A particle in a polyiamond of 18 triangles

·· ·· ·· ·· ▲A ·· ▲B ▼C ··
▼D ▲E ▼F ▲G ▼H ▲I ▼J ▲K ▼L
·· ▼M ▲N ▼O ▲P ▼Q ▲R ·· ··

These equilateral triangles of side 1 are joined along their common edges. Bound the lowest eigenvalue λ₁ of the continuum −∇² with hard walls. How much must be known about the higher levels?

Bounds are rounded outwards (lower ones down, upper ones up), and the tabulated levels μ are rounded down and Ritz values up. Gaps come from the printed bounds.

The area is 9√3/2, so Faber–Krahn gives λ₁ ≥ 2.331. Along the three lattice directions, chord lengths ℓ are at most (5, 3, 3) in H and I; (3, 3, 3) in Q; (5, 3, 2) in G and J. Each chord costs at least π²/ℓ², |∇ψ|² is 2/3 of the three squared derivatives' sum, and no triangle, listed or not, has a smaller Σ1/ℓ² than the first, so λ₁ ≥ (2π²/3)(1/25 + 1/9 + 1/9) ≥ 1.725.

Crouzeix–Raviart functions are linear on each triangle and match only at edge midpoints. Their lowest level μ obeys μu = 16u − 4s, where s sums u over the other edges of an edge's two triangles. By Collatz–Wielandt, the largest s/u for any positive u on the 19 inner edges bounds μ from below:

edge | u | s | s/u ≤
AH | 52 | 82 + 88 = 170 | 3.270
BC | 12 | 39 | 3.250
BJ | 39 | 12 + 75 + 39 = 126 | 3.231
DE | 15 | 28 + 20 = 48 | 3.200
EF | 28 | 15 + 20 + 56 = 91 | 3.250
EM | 20 | 15 + 28 + 20 = 63 | 3.150
FG | 56 | 28 + 82 + 72 = 182 | 3.250
GH | 82 | 52 + 56 + 72 + 88 = 268 | 3.269
GO | 72 | 56 + 82 + 45 + 52 = 235 | 3.264
HI | 88 | 52 + 82 + 75 + 78 = 287 | 3.262
IJ | 75 | 39 + 88 + 78 + 39 = 244 | 3.254
IQ | 78 | 88 + 75 + 52 + 40 = 255 | 3.270
JK | 39 | 39 + 75 + 12 = 126 | 3.231
KL | 12 | 39 | 3.250
MN | 20 | 20 + 45 = 65 | 3.250
NO | 45 | 72 + 20 + 52 = 144 | 3.200
OP | 52 | 72 + 45 + 52 = 169 | 3.250
PQ | 52 | 78 + 52 + 40 = 170 | 3.270
QR | 40 | 78 + 52 = 130 | 3.250

So μ ≥ 16 − 4×85/26 = 38/13, from AH, IQ and PQ. Liu's bound 1/λ₁ ≤ 1/μ + (0.1893h)² allows for what such functions miss on triangles of side h. With h = 1 it gives λ₁ ≥ 2.645. From above, take a continuous piecewise linear ψ with these values on the lattice with h = 1/2, where dots lie on the wall:

                     ·       ·   ·   ·
                   ·   ·   ·   0   ·
 ·   ·   ·   ·   ·   6   ·   2   ·   ·   ·
   ·   4   9  13  16  13   6   2   0   ·
     ·   8  16  20  19  12   ·   ·   ·
       ·   8  13  14  11   5   ·
         ·   ·   ·   ·   ·   ·   ·

With Σψ² = 2571 and Σψψ′ = 5822 over neighbouring pairs, λ₁ ≤ 32(7713 − 5822)/(7713 + 5822) ≤ 4.471. On finer meshes, the same two methods give:

h | edges | μ | lower | upper | gap/upper | time
1/2 | 92 | 3.617 | 3.503 | 4.464 | 22% | 10 ms
1/4 | 400 | 3.836 | 3.803 | 4.124 | 7.8% | 20 ms
1/8 | 1664 | 3.913 | 3.904 | 4.019 | 2.9% | 50 ms
1/16 | 6784 | 3.9424 | 3.940 | 3.984 | 1.1% | 0.4 s (also bounding λ₂ to λ₅)

The finest mesh also proves λ₂ ≥ ρ = 6.9. For a normalized trial state u of energy Λ < ρ and a field σ with div σ = −Λu, let η² = ∫|σ − ∇u|². Lehmann–Goerisch gives 1/λ₁ ≤ 1/Λ + ρη²/(Λ²(ρ − Λ)).

degree | triangles | η² | lower | upper Λ | gap/upper | time
2 | 72 | 0.070 | 3.85 | 4.02 | 4.2% | 20 ms
4 | 72 | 0.018 | 3.930 | 3.9729 | 1.1% | 30 ms
2 | 160, graded | 0.012 | 3.944 | 3.973 | 0.73% | 20 ms
4 | 248, graded | 8.7×10⁻⁵ | 3.96148 | 3.96169 | 0.0053% | 60 ms

Keep degree 4 without grading, whose lowest Ritz values are 3.973, 6.979, 10.30 and 12.40. With n states, ρ must bound level n + 1 and exceed the n-th of these.

n | source of ρ | ρ | λ₁ ≥ | gap/3.973
1 | two equal discs (Krahn–Szegő) | 4.66 | 3.85 | 3.1%
1 | h = 1/2 | 5.90 | 3.918 | 1.4%
1 | h = 1/4 | 6.57 | 3.927 | 1.2%
1 | h = 1/16 | 6.90 | 3.930 | 1.1%
2 | h = 1/16 | 10.1 | 3.942 | 0.78%
4 | h = 1/16 | 13.3 | 3.946 | 0.68%